Binary alloy on the body-centred tetragonal lattice, with V₁, V₂, V₃, W₁ and W₂

The infinite body-centred tetragonal lattice consists of the integer points (x, y, z) with all three coordinates even or all odd, with metric R² = x² + y² + 3z². Each site has an occupation n = 0 or 1, and H = Σ V nᵢnⱼ + Σ W nᵢnⱼnₖ, counting each pair once, with couplings labelled by symmetry class. A solute atom has n = 1, and a host atom n = 0. W₁ acts on every image of the triangle (0,0,0), (2,0,0), (1,1,1) (8 per site). W₂ acts on every image of the right triangle (0,0,0), (2,0,0), (0,2,0) (4 per site).

class | R² | example | pairs per site
1 | 4 | (0,0,0) to (2,0,0) | 2
2 | 5 | (0,0,0) to (1,1,1) | 4
3 | 8 | (0,0,0) to (2,2,0) | 2

Bound the least energy per site E₀ at each concentration θ from 0 to 1, for (V₁, V₂, V₃, W₁, W₂) = (8, 7, 2, 2, −1) and (10, 7, 1, 2, −3).

With spatial averages θ = ⟨n⟩, P = ⟨nᵢnⱼ⟩ and T = ⟨nᵢnⱼnₖ⟩, the energy per site is E = 2V₁P₁ + 4V₂P₂ + 2V₃P₃ + 8W₁T₁ + 4W₂T₂. An inequality that holds in every state of a small cluster can be averaged over all the cluster's symmetry images. That makes it a linear constraint on these moments in any configuration, periodic or not. Below, a, b, c, … are the values on a cluster's sites, in order, and brackets give the classes of their pairs. Coexisting domains of two structures attain the chord between their points (θ, E). Kanamori's method proves a chord to be E₀ by writing E minus the chord as a sum of nonnegative terms.

For (8, 7, 2, 2, −1), E = 16P₁ + 28P₂ + 4P₃ + 16T₁ − 4T₂. A search of periodic cells suggests these structures, with moments (θ, P₁, P₂, P₃, T₁, T₂):
I: the pure host; (0, 0, 0, 0, 0, 0); E = 0
II: solute atoms only where 2x + y ≡ 0 mod 5 (5-site cell, space group I4/m); (1/5, 0, 0, 0, 0, 0); E = 0
III: solute atoms only where 3x − y ≡ 0 mod 8 (4-site cell, space group Immm); (1/4, 0, 0, 1/8, 0, 0); E = 1/2
IV: solute atoms only where y ≡ 0 mod 3 (3-site cell, space group Immm); (1/3, 1/6, 0, 0, 0, 0); E = 8/3
V: solute atoms only where x ≡ 0 mod 2 (2-site cell, space group P4/mmm); (1/2, 1/2, 0, 1/2, 0, 1/2); E = 8
VI: host atoms only where y ≡ 0 mod 3 (3-site cell, space group Immm); (2/3, 1/2, 1/3, 1/3, 1/6, 1/3); E = 20
VII: host atoms only where 3x − y ≡ 0 mod 8 (4-site cell, space group Immm); (3/4, 1/2, 1/2, 5/8, 1/4, 3/8); E = 27
VIII: the pure solute; (1, 1, 1, 1, 1, 1); E = 60

On the right triangle a (0,0,0), b (2,0,0), c (0,2,0) [bc in class 3; abc in T₂], L₁ = ⟨bc(1−a)⟩ = P₃ − T₂ ≥ 0.
Chord I–II is exact, as E = 4L₁ + 16P₁ + 28P₂ + 16T₁ ≥ 0.
On the 5-site cluster a (0,0,0), b (2,0,0), c (0,2,0), d (2,2,0), e (1,1,1), add these lines, whose means follow the arrows:
  −2(a + b + c + d + e) → −10θ
  2(ab + ac + bd + cd) → 8P₁
  2(ae + be + ce + de) → 8P₂
  2(ad + bc) → 4P₃
  −2(abe + ace + bde + cde) → −8T₁
  −(abc + abd + acd + bcd) → −4T₂
Over 2⁵ states the least sum is −2, so L₂ = 1 − 5θ + 4P₁ + 4P₂ + 2P₃ − 4T₁ − 2T₂ ≥ 0.
Chord II–III is exact, as E − (10θ − 2) = 2L₂ + 8P₁ + 20P₂ + 24T₁ ≥ 0.
On the tetrahedron a (0,0,0), b (2,0,0), c (1,−1,1), d (1,1,1) [ab, cd in class 1; ac, ad, bc, bd in 2], the integer N = a+b+c+d has ⟨N⟩ = 4θ and ⟨N²⟩ = 4θ + 4P₁ + 8P₂, so (N−1)(N−2) ≥ 0 gives L₃ = 1 − 4θ + 2P₁ + 4P₂ ≥ 0.
Chord III–IV is exact, as E − (26θ − 6) = 2L₂ + 4L₃ + 4P₂ + 24T₁ ≥ 0.
On the tetrahedron a (0,0,0), b (2,0,0), c (0,2,0), d (1,1,1) [ab, ac in 1; ad, bd, cd in 2; bc in 3; abc in T₂; abd, acd in T₁], L₄ = ⟨bcd(1−a) + (1−a)(1−b)(1−c)(1−d)⟩ = 1 − 4θ + 2P₁ + 3P₂ + P₃ − 2T₁ − T₂ ≥ 0.
Chord IV–V is exact, as E − (32θ − 8) = 4L₃ + 4L₄ + 24T₁ ≥ 0.
On (0,0,0), (2,0,0), (1,1,1) [ab in 1; ac, bc in 2; abc in T₁], L₅ = ⟨(1−a)(1−b)(1−c)⟩ = 1 − 3θ + P₁ + 2P₂ − T₁ ≥ 0.
On the tetrahedron a (0,0,0), b (2,0,0), c (1,−1,1), d (1,1,1), add:
  a + b + c + d → 4θ
  −2(ab + cd) → −4P₁
  −2(ac + ad + bc + bd) → −8P₂
  3(abc + abd + acd + bcd) → 12T₁
Over 2⁴ states the least sum is 0, so L₆ = θ − P₁ − 2P₂ + 3T₁ ≥ 0.
Chord V–VI is exact, as E − (72θ − 28) = 4L₄ + 24L₅ + 16L₆ ≥ 0.
On the sites of L₅, ⟨a(1−b)(1−c) + b(1−a)(1−c)⟩ = 2θ − 2P₁ − 2P₂ + 2T₁, so L₇ = θ − P₁ − P₂ + T₁ ≥ 0.
On (0,0,0), (2,0,0), (0,2,0) [ab, ac in 1; bc in 3; abc in T₂], L₈ = ⟨(1−a)(1−b)(1−c)⟩ = 1 − 3θ + 2P₁ + P₃ − T₂ ≥ 0.
Chord VI–VII is exact, as E − (84θ − 36) = 32L₅ + 12L₆ + 12L₇ + 4L₈ ≥ 0.
On (0,0,0), (2,0,0) [in class 1], L₉ = ⟨(1−a)(1−b)⟩ = 1 − 2θ + P₁ ≥ 0.
Chord VII–VIII is exact, as E − (132θ − 72) = 44L₅ + 60L₇ + 4L₈ + 24L₉ ≥ 0.

The formation energies E − 60θ are −12 (II), −29/2 (III), −52/3 (IV), −22 (V), −20 (VI) and −18 (VII). A linear program at fixed θ also bounds E₀, starting from the range that the one-site moment leaves each term alone (Fréchet's inequalities). The table gives its bound at the θ of II, III, IV, V, VI and VII as larger clusters are admitted, and the worst gap there, relative to the 11/2 by which V beats a random arrangement with the same θ, which has E = 27/2.

θ | 1/5 | 1/4 | 1/3 | 1/2 | 2/3 | 3/4 | gap
each term alone (Fréchet) | −4/5 | −1 | −4/3 | −2 | 40/3 | 25 | 182%
plus L on ≤ 3 sites | 0 | 0 | 0 | 15/2 | 16 | 27 | 73%
plus L on ≤ 4 sites | 0 | 0 | 8/3 | 8 | 20 | 27 | 9.1%
plus L on ≤ 5 sites | 0 | 1/2 | 8/3 | 8 | 20 | 27 | 0

For (10, 7, 1, 2, −3), E = 20P₁ + 28P₂ + 2P₃ + 16T₁ − 12T₂. The candidates are:
I: θ = 0, E = 0
II: θ = 1/5, E = 0
III: θ = 1/4, E = 1/4
V: θ = 1/2, E = 5
IX: host atoms only at (0,0,0), (2,0,0), (0,2,0), with periods (4,0,0), (0,4,0), (2,2,2) (8-site cell, space group I4/mmm); (5/8, 1/2, 1/4, 1/2, 1/8, 1/2); E = 14
X: host atoms only where x + y + z ≡ 0 mod 4 (4-site cell, space group I4/mmm); (3/4, 1/2, 1/2, 3/4, 1/4, 1/2); E = 47/2
VIII: θ = 1, E = 54

On (0,0,0), (2,0,0), (0,2,0) [ab, ac in class 1; abc in T₂], ⟨ab(1−c) + ac(1−b)⟩ = 2P₁ − 2T₂, so L₁₀ = P₁ − T₂ ≥ 0.
Chord I–II is exact, as E = 2L₁ + 10L₁₀ + 10P₁ + 28P₂ + 16T₁ ≥ 0.
Chord II–III is exact, as E − (5θ − 1) = L₂ + 10L₁₀ + 6P₁ + 24P₂ + 20T₁ ≥ 0.
On the sites of L₂, add:
  −4(a + b + c + d + e) → −20θ
  4(ab + ac + bd + cd) → 16P₁
  4(ae + be + ce + de) → 16P₂
  4(ad + bc) → 8P₃
  −3(abe + ace + bde + cde) → −12T₁
  −3(abc + abd + acd + bcd) → −12T₂
Over 2⁵ states the least sum is −4, so L₁₁ = 1 − 5θ + 4P₁ + 4P₂ + 2P₃ − 3T₁ − 3T₂ ≥ 0.
Chord III–V is exact, as E − (19θ − 9/2) = (7/2)L₃ + 9L₁₀ + L₁₁ + 10P₂ + 19T₁ ≥ 0.
Chord V–IX is exact, as E − (72θ − 31) = 2L₁ + 31L₅ + 13L₆ + 8L₇ + 10L₁₀ ≥ 0.
On the square a (0,0,0), b (2,0,0), c (0,2,0), d (2,2,0), add:
  −4(a + b + c + d) → −16θ
  4(ab + ac + bd + cd) → 16P₁
  4(ad + bc) → 8P₃
  −3(abc + abd + acd + bcd) → −12T₂
Over 2⁴ states the least sum is −4, so L₁₂ = 1 − 4θ + 4P₁ + 2P₃ − 3T₂ ≥ 0.
Chord IX–X is exact, as E − (76θ − 67/2) = (65/2)L₅ + (23/2)L₆ + 14L₇ + 9L₁₀ + L₁₂ ≥ 0.
Chord X–VIII is exact, as E − (122θ − 68) = 44L₅ + 60L₇ + 23L₉ + 9L₁₀ + L₁₂ ≥ 0.
The formation energies E − 54θ are −54/5 (II), −53/4 (III), −22 (V), −79/4 (IX) and −17 (X).

The searches whose results were kept took 0.2 s, with candidate clusters and inequalities already listed.